Order of two Bloch levels at Y in an orthorhombic lattice with space group Pca2₁

A particle in the infinite continuum has H = −∇² + V, with

V = 0.2 C₁ − 0.1 C₂ + 0.2 C₃ − 0.05 C₄
C₁ = cos y
C₂ = sin x sin y
C₃ = cos x sin y cos z
C₄ = sin 2z

The coordinates are the phases bᵢ·r of the cell's reciprocal basis, so ∇² = ∂x² + 0.75∂y² + 1.25∂z², with energies in units of ħ²b₁²/2m. Reciprocal vectors G = (h, j, l) have integer entries, and |G|² = h² + 0.75j² + 1.25l².

At Bloch vector k = (0, 1/2, 0), sector A is even under (x, y, z) → (−x + π, y, z + π), and odd under (−x, −y, z + π). Sector B is even under (−x + π, y, z + π) and (−x, −y, z + π). Bound their lowest levels, E_A and E_B, and Δ = E_B − E_A.

Bounds are rounded outwards (lower ones down, upper ones up). Percentages, and bounds on Δ for this V, come from the printed numbers.

Term by term V ≥ −(0.2×1 + 0.1×1 + 0.2×1 + 0.05×1) = −0.55, and subdividing the cell proves V ≥ v = −0.327.

Sector A has symmetrized waves of kinetic energy 0.1875, 1.1875, 1.6875, …, of which eleven are needed.

function | kinetic energy t | mean square
f₁ = sin(y/2) | 0.1875 | 1/2
f₂ = sin x cos(y/2) | 1.1875 | 1/4
f₃ = sin(3y/2) | 1.6875 | 1/2
f₄ = cos x cos(y/2) cos z | 2.4375 | 1/8
f₅ = sin x cos(3y/2) | 2.6875 | 1/4
f₆ = cos x cos(3y/2) cos z | 3.9375 | 1/8
f₇ = sin(5y/2) | 4.6875 | 1/2
f₈ = sin(y/2) sin 2z | 5.1875 | 1/4
f₉ = sin x cos(5y/2) | 5.6875 | 1/4
f₁₀ = sin(3y/2) sin 2z | 6.6875 | 1/4
f₁₁ = cos x cos(5y/2) cos z | 6.9375 | 1/8

C₁f₁ = −(1/2) f₁ + (1/2) f₃
C₂f₁ = (1/2) f₂ − (1/2) f₅
C₃f₁ = (1/2) f₄ − (1/2) f₆
C₄f₁ = f₈
Vf₁ = −0.1 f₁ − 0.05 f₂ + 0.1 f₃ + 0.1 f₄ + 0.05 f₅ − 0.1 f₆ − 0.05 f₈
C₁f₃ = (1/2) f₁ + (1/2) f₇
C₂f₃ = (1/2) f₂ − (1/2) f₉
C₃f₃ = (1/2) f₄ − (1/2) f₁₁
C₄f₃ = f₁₀
Vf₃ = 0.1 f₁ − 0.05 f₂ + 0.1 f₄ + 0.1 f₇ + 0.05 f₉ − 0.05 f₁₀ − 0.1 f₁₁

So f₁ has energy θ = 0.1875 − 0.1 = 0.0875, and squared couplings (after normalization) w₂ = 0.05²/2 = 0.00125, w₃ = 0.1² = 0.01, w₄ = 0.1²/4 = 0.0025, w₅ = 0.05²/2 = 0.00125, w₆ = 0.1²/4 = 0.0025 and w₈ = 0.05²/2 = 0.00125. Orthogonal to f₁ and f₃, H ≥ t + v ≥ 1.1875 − 0.327 = 0.8605. So E = 0.0772 is a lower bound if the Schur complement of H − E on f₁ and f₃ is nonnegative. Each other function lowers that by at most the product of its couplings over t + v − E, which leaves 1/2 × [[a, b], [b, c]], with
a = 0.0103 − 0.00125/0.7833 − 0.0025/2.0333 − 0.00125/2.2833 − 0.0025/3.5333 − 0.00125/4.7833 ≥ 0.00595
c = 1.6103 − 0.00125/0.7833 − 0.0025/2.0333 − 0.01/4.2833 − 0.00125/5.2833 − 0.00125/6.2833 − 0.0025/6.5333 ≥ 1.60432
|b| = |0.1 − 0.00125/0.7833 − 0.0025/2.0333| ≤ 0.09718
As a > 0 and ac ≥ b², E_A ≥ 0.0772. From above, f₁ + u f₃ has energy (0.0875 + 0.2 u + 1.6875 u²)/(1 + u²), and u = −0.062 gives E_A ≤ 0.0813.

Sector B starts at t = 0.1875, 1.1875, 1.6875, …, of which eleven are needed.

function | t | mean square
g₁ = cos(y/2) | 0.1875 | 1/2
g₂ = sin x sin(y/2) | 1.1875 | 1/4
g₃ = cos(3y/2) | 1.6875 | 1/2
g₄ = cos x sin(y/2) cos z | 2.4375 | 1/8
g₅ = sin x sin(3y/2) | 2.6875 | 1/4
g₆ = cos x sin(3y/2) cos z | 3.9375 | 1/8
g₇ = cos(5y/2) | 4.6875 | 1/2
g₈ = cos(y/2) sin 2z | 5.1875 | 1/4
g₉ = sin x sin(5y/2) | 5.6875 | 1/4
g₁₀ = cos(3y/2) sin 2z | 6.6875 | 1/4
g₁₁ = cos x sin(5y/2) cos z | 6.9375 | 1/8

C₁g₁ = (1/2) g₁ + (1/2) g₃
C₂g₁ = (1/2) g₂ + (1/2) g₅
C₃g₁ = (1/2) g₄ + (1/2) g₆
C₄g₁ = g₈
Vg₁ = 0.1 g₁ − 0.05 g₂ + 0.1 g₃ + 0.1 g₄ − 0.05 g₅ + 0.1 g₆ − 0.05 g₈
C₁g₃ = (1/2) g₁ + (1/2) g₇
C₂g₃ = −(1/2) g₂ + (1/2) g₉
C₃g₃ = −(1/2) g₄ + (1/2) g₁₁
C₄g₃ = g₁₀
Vg₃ = 0.1 g₁ + 0.05 g₂ − 0.1 g₄ + 0.1 g₇ − 0.05 g₉ − 0.05 g₁₀ + 0.1 g₁₁

Here θ = 0.1875 + 0.1 = 0.2875, and w₂ = 0.05²/2 = 0.00125, w₃ = 0.1² = 0.01, w₄ = 0.1²/4 = 0.0025, w₅ = 0.05²/2 = 0.00125, w₆ = 0.1²/4 = 0.0025 and w₈ = 0.05²/2 = 0.00125. Keeping g₁ and g₃, with E = 0.2747 below 1.1875 − 0.327:
a = 0.0128 − 0.00125/0.5858 − 0.0025/1.8358 − 0.00125/2.0858 − 0.0025/3.3358 − 0.00125/4.5858 ≥ 0.00768
c = 1.4128 − 0.00125/0.5858 − 0.0025/1.8358 − 0.01/4.0858 − 0.00125/5.0858 − 0.00125/6.0858 − 0.0025/6.3358 ≥ 1.40601
|b| = |0.1 + 0.00125/0.5858 + 0.0025/1.8358| ≤ 0.1035
As a > 0 and ac ≥ b², E_B ≥ 0.2747. From above, g₁ + u g₃ has energy (0.2875 + 0.2 u + 1.6875 u²)/(1 + u²), and u = −0.071 gives E_B ≤ 0.2804.

So far 0.1934 ≤ Δ ≤ 0.2032, which already puts A lower. Now let P project on a sector's n functions of least kinetic energy, listed above or not. Ritz's upper bound ignores the rest. Schur's lower bound keeps the couplings to them, but lowers V to −0.327 among them. Aronszajn's lowers W = V + 0.327 ≥ 0 to WP(PWP)⁻¹PW, and also bounds the second level, which Temple's inequality needs.

sector | n | Ritz (upper) | Schur | Aronszajn | Temple | (upper − best lower)/splitting | time
A | 1 | 0.088 | 0.075 | 0.075 | 0.063 | 6.6% | 4 ms
A | 3 | 0.0804 | 0.0776 | 0.0777 | 0.0741 | 1.4% | 4 ms
A | 8 | 0.07823 | 0.07794 | 0.07795 | 0.07712 | 0.14% | 4 ms
A | 18 | 0.0779657 | 0.0779607 | 0.0779607 | 0.0779379 | 0.0025% | 5 ms
A | 43 | 0.07796104 | 0.07796095 | 0.07796095 | 0.07796017 | 4.5×10⁻⁵% | 9 ms
B | 1 | 0.288 | 0.273 | 0.273 | 0.255 | 7.6% | 4 ms
B | 3 | 0.2787 | 0.2755 | 0.2756 | 0.2691 | 1.6% | 4 ms
B | 8 | 0.27625 | 0.27595 | 0.27595 | 0.27456 | 0.15% | 5 ms
B | 18 | 0.2759817 | 0.2759746 | 0.2759746 | 0.2759254 | 0.0036% | 6 ms
B | 43 | 0.27597503 | 0.27597492 | 0.27597492 | 0.27597341 | 5.6×10⁻⁵% | 9 ms

Hence 0.19801388 ≤ Δ ≤ 0.19801408, and A is lower. Among all the levels at this k (uncertified), E_A is band 1 and E_B is band 2.

First-order perturbation theory gives Δ = 0.2. Second order gives 0.0875 − 0.00125/1 − 0.01/1.5 − 0.0025/2.25 − 0.00125/2.5 − 0.0025/3.75 − 0.00125/5 ≈ 0.077056 for A, which is provably too low, by about 0.46% of |Δ|. For B it gives 0.2875 − 0.00125/1 − 0.01/1.5 − 0.0025/2.25 − 0.00125/2.5 − 0.0025/3.75 − 0.00125/5 ≈ 0.277056, which is provably too high, by about 0.55% of |Δ|.

By Hellmann–Feynman, ⟨C⟩ is a level's slope in that term's amplitude. The means in the converged states are uncertified, and the last column is proved.

term | mean in f₁ | in state A | in g₁ | in state B | Δ without the term
C₁ | −1/2 | −0.56 | 1/2 | 0.42 | [−0.000001, 0.000001]
C₂ | 0 | 0.03 | 0 | 0.04 | [0.198, 0.199]
C₃ | 0 | −0.02 | 0 | −0.02 | [0.198, 0.199]
C₄ | 0 | 0.01 | 0 | 0.01 | [0.198, 0.199]